Two-dimensional H in an anisotropic trap: a short moment bootstrap, with its complete proof

An electron moves in the xz plane at distance r from a charge 1 fixed at the origin, and at distance ρ from the z axis. A harmonic trap centred on the origin has frequency 20 along z and 60 across. E is the ground-state energy. In atomic units
  H = −∇²/2 + V, with V = −1/r + 1800ρ² + 200z².
A large variational calculation gives a computed E, which guides the searches but is not used in the proofs. The task is to bound E from both sides without a basis set, by a proof that can be checked by hand.

The configurations are 0 ≤ ρ ≤ r, and V = −1/r + 200r² + 1600ρ². The lowest state is unique and has no nodes, so it is a function of r and ρ². With Δ = ∇², off the axis,
  |∇r|² = 1, |∇ρ|² = 1, ∇r·∇ρ = ρ/r, Δr = 1/r, Δρ = 0.

Let ψ be the lowest state, ⟨X⟩ the mean of X with weight |ψ|², and g = ∇ ln ψ. For any function f, ⟨f(H − E)⟩ = 0, which after integrating by parts reads
  ⟨f|g|²/2 + f(V − E) − Δf/4⟩ = 0.
For any vector field Y, integrating by parts gives
  ⟨Y·g + div Y/2⟩ = 0,
where div(h∇v) = ∇h·∇v + hΔv. Here Y and ∇f must stay bounded near the charges, have no jumps, and grow at most like a power, so that no boundary term is left. The bootstrap keeps a few of these identities, forgets that they come from a wave function, and allows any probability distribution of the configuration and of g that satisfies them. The bound is the lowest energy of any allowed distribution. An identity that this distribution already satisfies can't improve it alone. One that it violates may not either, if other distributions tie with it. To prove a bound, add the identities with multipliers, so that f and Y become sums, and κ multiplies the virial theorem, ⟨|g|²/2 − V′/2⟩ = 0, where V′ is the derivative of V with respect to a dilation, which multiplies each term by its degree in length. Completing the square in g gives
  ⟨f(V − E) − κV′/2 − Δf/4 + div Y/2 − |Y|²/(2(f + κ))⟩ ≤ 0, provided that f ≥ 0 and f + κ ≥ 0.
So if the function in these brackets is nowhere negative with E₀ in place of E, then (E − E₀)⟨f⟩ ≥ 0, and E ≥ E₀. “Proved” means that this was verified rigorously for all configurations by Bernstein subdivision. Proved bounds are rounded outwards. Limits are for ε → 0⁺, and a vanishing probability can still add to a mean that is large there. The distributions are rounded, so they meet even the kept identities only to within about 3% of their terms.

Each round scans a list of 11 simple identities for single additions, taking each f with its matching Y. It also looks for groups, by adding all the identities up to some degree and, if they gain, dropping the least useful in turn. It sets aside additions that gain too little, are numerically doubtful, or would bring more than 6 new identities or 10 in all. Of the rest it keeps the one with the largest estimate of ln(old gap/new gap)/(n + 1), even if another has a better bound. Here n is the number of identities added, and the gap is to the computed E. Any other additions shown are picked afterwards, and only if their bounds are worse and don't nearly tie. The tests on the distributions also come afterwards, and play no part in the choice.

Start with (1) and (2):
  (1) f = 1: ⟨|g|²⟩/2 − ⟨1/r⟩ + 200⟨r²⟩ + 1600⟨ρ²⟩ − E = 0.
  (2) Y = ∇r: ⟨∇r·g⟩ + ⟨1/r⟩/2 = 0.
With f = 1 and Y = 4∇r, E ≥ 3 is proved.

Round 1. Some of the candidate identities:
  (3) Y = ρ∇ρ: ⟨ρ∇ρ·g⟩ + 1/2 = 0.
  (4) Y = r∇r: ⟨r∇r·g⟩ + 1 = 0.
  (5) f = r: ⟨r|g|²⟩/2 − ⟨1/r⟩/4 − 1 + 200⟨r³⟩ + 1600⟨rρ²⟩ − E⟨r⟩ = 0.
  (6) The virial theorem, from ⟨[H, G]⟩ = 0 for the generator G of dilations: ⟨|g|²⟩/2 − ⟨1/r⟩/2 − 200⟨r²⟩ − 1600⟨ρ²⟩ = 0.
Adding identities to those kept so far would give (computed):
  (3): E ≥ 18.5
  (3) and (4): E ≥ 26.8
  (4): E ≥ 10.5
  (4) and (5): E ≥ 10.5
  (6): no gain (meaning under about 1% of what is left to gain)
Keep (3) and (4). With f = 1 and Y = (2 + 17r)∇r + 34ρ∇ρ, E ≥ 26.7 is proved.
The allowed distribution with the lowest energy is about this one (computed), which no wave function has:
  probability 0.75 at r = 0.097, ρ = 0.097 (perpendicular to the axis), with g = −3.65∇r − 3.3∇ρ
  probability 0.25 at r = 0.29, ρ = 0 (along the axis), with g = −6.93∇r
  probability 5.2ε at r = ε, ρ = 0 (at the origin, along the axis), with g = −2∇r

Round 2. Some of the candidate identities, tested on this distribution with E = 26.7:
  (6) as above.
    Here the left side is 24.1 − 6.9 − 5.6 − 11.3 ≈ 0.3.
  (7) f = ρ²: ⟨ρ²|g|²⟩/2 − 1/2 − ⟨ρ²/r⟩ + 200⟨r²ρ²⟩ + 1600⟨ρ⁴⟩ − E⟨ρ²⟩ = 0.
    Here the left side is 0.170 − 0.500 − 0.073 + 0.013 + 0.106 − 0.188 ≈ −0.472.
  (8) Y = ρ²∇r: ⟨ρ²∇r·g⟩ + 3⟨ρ²/r⟩/2 = 0.
    Here the left side is −0.049 + 0.109 ≈ 0.060.
  (5) as above.
    Here the left side is 3.50 − 3.45 − 1.00 + 1.36 + 1.10 − 3.88 ≈ −2.37.
Adding identities to those kept so far would give (computed):
  (6): no gain
  (7) and (8): E ≥ 27.90
  (5): no gain
Keep (7) and (8). Leaving one of them out would give, for example (computed):
  (7) alone: no gain
With none left out, the optimum is near f = 1 + 0.606ρ² and Y = (2 + 15r + 30ρ²)∇r + 35.5ρ∇ρ.
The search goes on, and adds identities in two more rounds. A short proof is then sought for each round in turn, from the last back, and this is the latest round that gives one. The best bound proved along the way, by Bernstein subdivision, is E ≥ 28.644, with f = 1 + 0.5r² + 1.4ρ² and Y = (2 + 15.5r + 9r² + 28ρ²)∇r + (33.76ρ + 19rρ)∇ρ.

No short proof is found for E₀ = 27.8, so settle for E₀ = 27.5. Try larger and larger scales for the multipliers, rounding them to whole numbers one at a time and optimizing the rest again. The shortest proof found has f = 4 + 3ρ² and Y = (8 + 61r + 120ρ²)∇r + 142ρ∇ρ. Then
  Δf = 6
  div Y = 8/r + 264 + 360ρ²/r
  |Y|² = (8 + 61r + 120ρ²)² + 284ρ²(8 + 61r + 120ρ²)/r + 20164ρ²
  U = f(V − E₀) − Δf/4 + div Y/2 = 20.5 + 177ρ²/r + 800r² + 6317.5ρ² + 600r²ρ² + 4800ρ⁴
No term of f is negative, so it remains to show that 2fU ≥ |Y|². Multiply by D = r, which is positive:
  2DU = 41r + 354ρ² + 1600r³ + 12635rρ² + 1200r³ρ² + 9600rρ⁴
  D|Y|² = 64r + 976r² + 2272ρ² + 3721r³ + 39408rρ² + 14640r²ρ² + 34080ρ⁴ + 14400rρ⁴
  N = D(2fU − |Y|²) = 100r − 976r² − 856ρ² + 2679r³ + 11255rρ² − 14640r²ρ² − 33018ρ⁴ + 9600r³ρ² + 61905rρ⁴ + 3600r³ρ⁴ + 28800rρ⁶
Put r = ρ + v, with ρ ≥ 0 and v ≥ 0. Then
  N = 100ρ + 100v − 1832ρ² − 1952ρv − 976v² + 13934ρ³ + 19292ρ²v + 8037ρv² + 2679v³ − 47658ρ⁴ − 29280ρ³v − 14640ρ²v² + 71505ρ⁵ + 90705ρ⁴v + 28800ρ³v² + 9600ρ²v³ + 32400ρ⁷ + 39600ρ⁶v + 10800ρ⁵v² + 3600ρ⁴v³
Rounding each coefficient down gives N ≥ 2Q, where
  Q = 50ρ + 50v − 920ρ² − 980ρv − 488v² + 6950ρ³ + 9600ρ²v + 4015ρv² + 1335v³ − 23850ρ⁴ − 14650ρ³v − 7350ρ²v² + 35750ρ⁵ + 45350ρ⁴v + 14400ρ³v² + 4800ρ²v³ + 16200ρ⁷ + 19800ρ⁶v + 5400ρ⁵v² + 1800ρ⁴v³
    = (1 − 10ρ − 4v + 22ρ²)²(42ρ + 25v) + ρ(1 − 5ρ)²(8 + 537ρ² + 295v²) + 7v(1 − 9v + 13ρv)² + 9v(2 − 9ρ − 9v)²/2 + 18ρv + 165ρ³ + 4551ρ²v/2 + 137ρv² + 7v³/2 + 3742ρ³v + 1638ρv³ + 1997ρ⁵ + 33250ρ⁴v + 7025ρ³v² + 3617ρ²v³ + 16200ρ⁷ + 19800ρ⁶v + 5400ρ⁵v² + 1800ρ⁴v³
In the final forms, every term is a product of squares and of factors that are nonnegative in the allowed ranges, so N ≥ 0 everywhere, and E ≥ 27.5.

For an upper bound, try ψ = P exp(−S), with S = αr and P a polynomial. With the parameters optimized (computed), a constant polynomial gives 39.43. Add up to three more terms, one at a time, for as long as each closes at least 5% of the gap to the computed E and leaves the working short.
For the first of them, eight candidates are tried. The best, and a few of those that do clearly worse, would give:
  r: 33.20
  r²: 34.24
  r² − ρ²: 38.15
  rρ²: 36.90
  r⁴: 38.25
Keep r.
The other seven are tried for the next term, and are listed in the same way:
  r²: 32.35
  r² − ρ²: 30.45
  ρ²: 29.87
  ρ⁴: 31.87
  r³: 32.26
Keep ρ².
The other six are tried for the next term, and are listed in the same way:
  ρ⁴: 29.59
  r⁴: 29.86
  r² − ρ²: 29.82
  r²: 29.82
  r³: 29.86
Keep ρ⁴.

Take S = 10r and P = 1 + 11r − 39ρ² + 44ρ⁴. By the variational principle E ≤ ⟨WP² + |∇P|²/2⟩/⟨P²⟩, where ⟨X⟩ is now the mean of X with weight exp(−2S). Here
  W = V + ΔS/2 − |∇S|²/2 = 4/r − 50 + 200r² + 1600ρ²
  P² = 1 + 22r + 121r² − 78ρ² − 858rρ² + 1609ρ⁴ + 968rρ⁴ − 3432ρ⁶ + 1936ρ⁸
  |∇P|²/2 = 121/2 − 858ρ²/r + 3042ρ² + 1936ρ⁴/r − 13728ρ⁴ + 15488ρ⁶
Averaged over directions, ρ² → r²/2, ρ⁴ → 3r⁴/8, ρ⁶ → 5r⁶/16, ρ⁸ → 35r⁸/128 and ρ¹⁰ → 63r¹⁰/256. The radial integral has the weight r, with r from 0 to ∞. Every integrand is then a polynomial times an exponential, and ∫rⁿ exp(−kr) = n!/kⁿ⁺¹.
With the exact means, ⟨P²⟩ ≈ 3.6003 and ⟨WP² + |∇P|²/2⟩ ≈ 106.71, which proves E ≤ 29.64.

Together, 27.5 ≤ E ≤ 29.64, a window of 2.14.